Intensity-dependent Rabi model with a Stark term and a Kerr term: which of two sectors lies lower

A doublet (σz = ±1, σ₊ = σ₋† = |↑⟩⟨↓|) couples to an untruncated oscillator a. In units of a's quantum,
H = a†a + 0.1σz − 0.5σz a†a + 0.25a†²a² + 0.25(a√(a†a) + √(a†a)a†)(σ₊ + σ₋).
E₁ is the lowest energy among the states that H connects to |0,↓⟩ (no quanta), and E₂ the same for |0,↑⟩. Enclose E₂ − E₁.

Bounds are rounded outwards (lower ones down, upper ones up), and pivots are rounded down. Gaps come from the printed numbers.

First sector. a√(a†a)σ₊ annihilates |0,↓⟩, and √(a†a)a†σ₊ and √(a†a)a†σ₋ alternately generate |0,↓⟩, |1,↑⟩, |2,↓⟩, |3,↑⟩, |4,↓⟩, …. In this chain d(n) = ⟨n|H|n⟩ and β(n) = ⟨n−1|H|n⟩², counting sites from 0.
|2j,↓⟩: d(2j) = 2j − 0.1 + 0.5(2j) + 0.25(2j)(2j−1) = j² + 2.5j − 0.1, β(2j) = 0.0625(2j)².
|2j+1,↑⟩: d(2j+1) = (2j+1) + 0.1 − 0.5(2j+1) + 0.25(2j+1)(2j) = j² + 1.5j + 0.6, β(2j+1) = 0.0625(2j+1)².
Thus d = −0.1, 0.6, 3.4, 3.1, 8.9, 7.6, 16.4, 14.1, … and β = 0, 0.0625, 0.25, 0.5625, 1, 1.5625, 2.25, 3.0625, ….

Second sector. a√(a†a)σ₋ annihilates |0,↑⟩, and √(a†a)a†σ₋ and √(a†a)a†σ₊ alternately generate |0,↑⟩, |1,↓⟩, |2,↑⟩, |3,↓⟩, |4,↑⟩, ….
|2j,↑⟩: d(2j) = 2j + 0.1 − 0.5(2j) + 0.25(2j)(2j−1) = j² + 0.5j + 0.1, β(2j) = 0.0625(2j)².
|2j+1,↓⟩: d(2j+1) = (2j+1) − 0.1 + 0.5(2j+1) + 0.25(2j+1)(2j) = j² + 3.5j + 1.4, β(2j+1) = 0.0625(2j+1)².
Thus d = 0.1, 1.4, 1.6, 5.9, 5.1, 12.4, 10.6, 20.9, … and β = 0, 0.0625, 0.25, 0.5625, 1, 1.5625, 2.25, 3.0625, ….

In the first sector, ψ = (20, −7, 1) has Σψ² = 450 and Σdψ² = −40 + 29.4 + 3.4 = −7.2, and the links subtract 2(140√0.0625 + 7√0.25) ≥ 77, so ⟨H⟩ ≤ (−7.2 − 77)/450 ≤ −0.187. For any weight q > 0, a link can lower the energy by at most qψ(n)² + (β/q)ψ(n−1)², by a completed square. So H ≥ diag R, with R(n) = d(n) − q(n) − β(n+1)/q(n+1) and q(0) = 0. In the second sector, q(2j) = 0.625(2j) and q(2j+1) = 1.25(2j+1) give
R(2j) = j² + 0.5j + 0.1 − 0.625(2j) − 0.05(2j+1) = j² − 0.85j + 0.05,
R(2j+1) = j² + 3.5j + 1.4 − 1.25(2j+1) − 0.1(2j+2) = j² + 0.8j − 0.05.
Beyond site 3, R(n) ≥ R(4) = 2.35 ≥ x = 0.046, so there the pivots of H − x, eliminated inwards by p(n) = d(n) − x − β(n+1)/p(n+1), are at least q(n). From q(4) = 2.5, rounding down:
p(3): 5.854 − 1/2.5 → 5.454
p(2): 1.554 − 0.5625/5.454 → 1.45
p(1): 1.354 − 0.25/1.45 → 1.181
p(0): 0.054 − 0.0625/1.181 → 0.001
All are positive, so E₂ ≥ 0.046 > −0.187 ≥ E₁.

Conversely, for E₂, ψ = (20, −4, 1) has Σψ² = 417 and Σdψ² = 40 + 22.4 + 1.6 = 64, and the links subtract 2(80√0.0625 + 4√0.25) ≥ 44, so ⟨H⟩ ≤ (64 − 44)/417 ≤ 0.048. For E₁, q(2j) = 2j and q(2j+1) = 2j+1 give
R(2j) = j² + 2.5j − 0.1 − 2j − 0.0625(2j+1) = j² + 0.375j − 0.1625,
R(2j+1) = j² + 1.5j + 0.6 − (2j+1) − 0.0625(2j+2) = j² − 0.625j − 0.525.
Beyond site 3, R(n) ≥ R(5) = 2.225 ≥ x = −0.189, and from q(4) = 4:
p(3): 3.289 − 1/4 → 3.039
p(2): 3.589 − 0.5625/3.039 → 3.403
p(1): 0.789 − 0.25/3.403 → 0.715
p(0): 0.089 − 0.0625/0.715 → 0.001
Hence 0.233 ≤ E₂ − E₁ ≤ 0.048 + 0.189 = 0.237.

With more digits, and the two gaps' sum relative to the splitting of about 0.235:
last site kept | E₁ | E₂ | both gaps/splitting | decided | time
1 | [−0.194, −0.180] | [0.0458, 0.0536] | 0.093 | yes | 6 ms
2 | [−0.18754, −0.18711] | [0.04680, 0.04755] | 0.0050 | yes | 5 ms
3 | [−0.187529, −0.187495] | [0.047056, 0.047093] | 3.0e-4 | yes | 6 ms
4 | [−0.18751025, −0.18750972] | [0.04707428, 0.04707521] | 6.2e-6 | yes | 6 ms
So 0.2345840 ≤ E₂ − E₁ ≤ 0.2345855 from the last row, against 0.2 without the coupling. The last row's upper states have ⟨a†a⟩ ≈ 0.114 and ⟨σz⟩ ≈ −0.782, against ⟨a†a⟩ ≈ 0.0531 and ⟨σz⟩ ≈ 0.914 (uncertified).

With the couplings scaled by λ:
λ | E₂ − E₁
0.25 | [0.202, 0.203]
0.5 | [0.209, 0.210]
0.75 | [0.221, 0.222]
1 | [0.234, 0.235]
1.25 | [0.248, 0.249]
1.5 | [0.258, 0.259]
2 | [0.253, 0.254]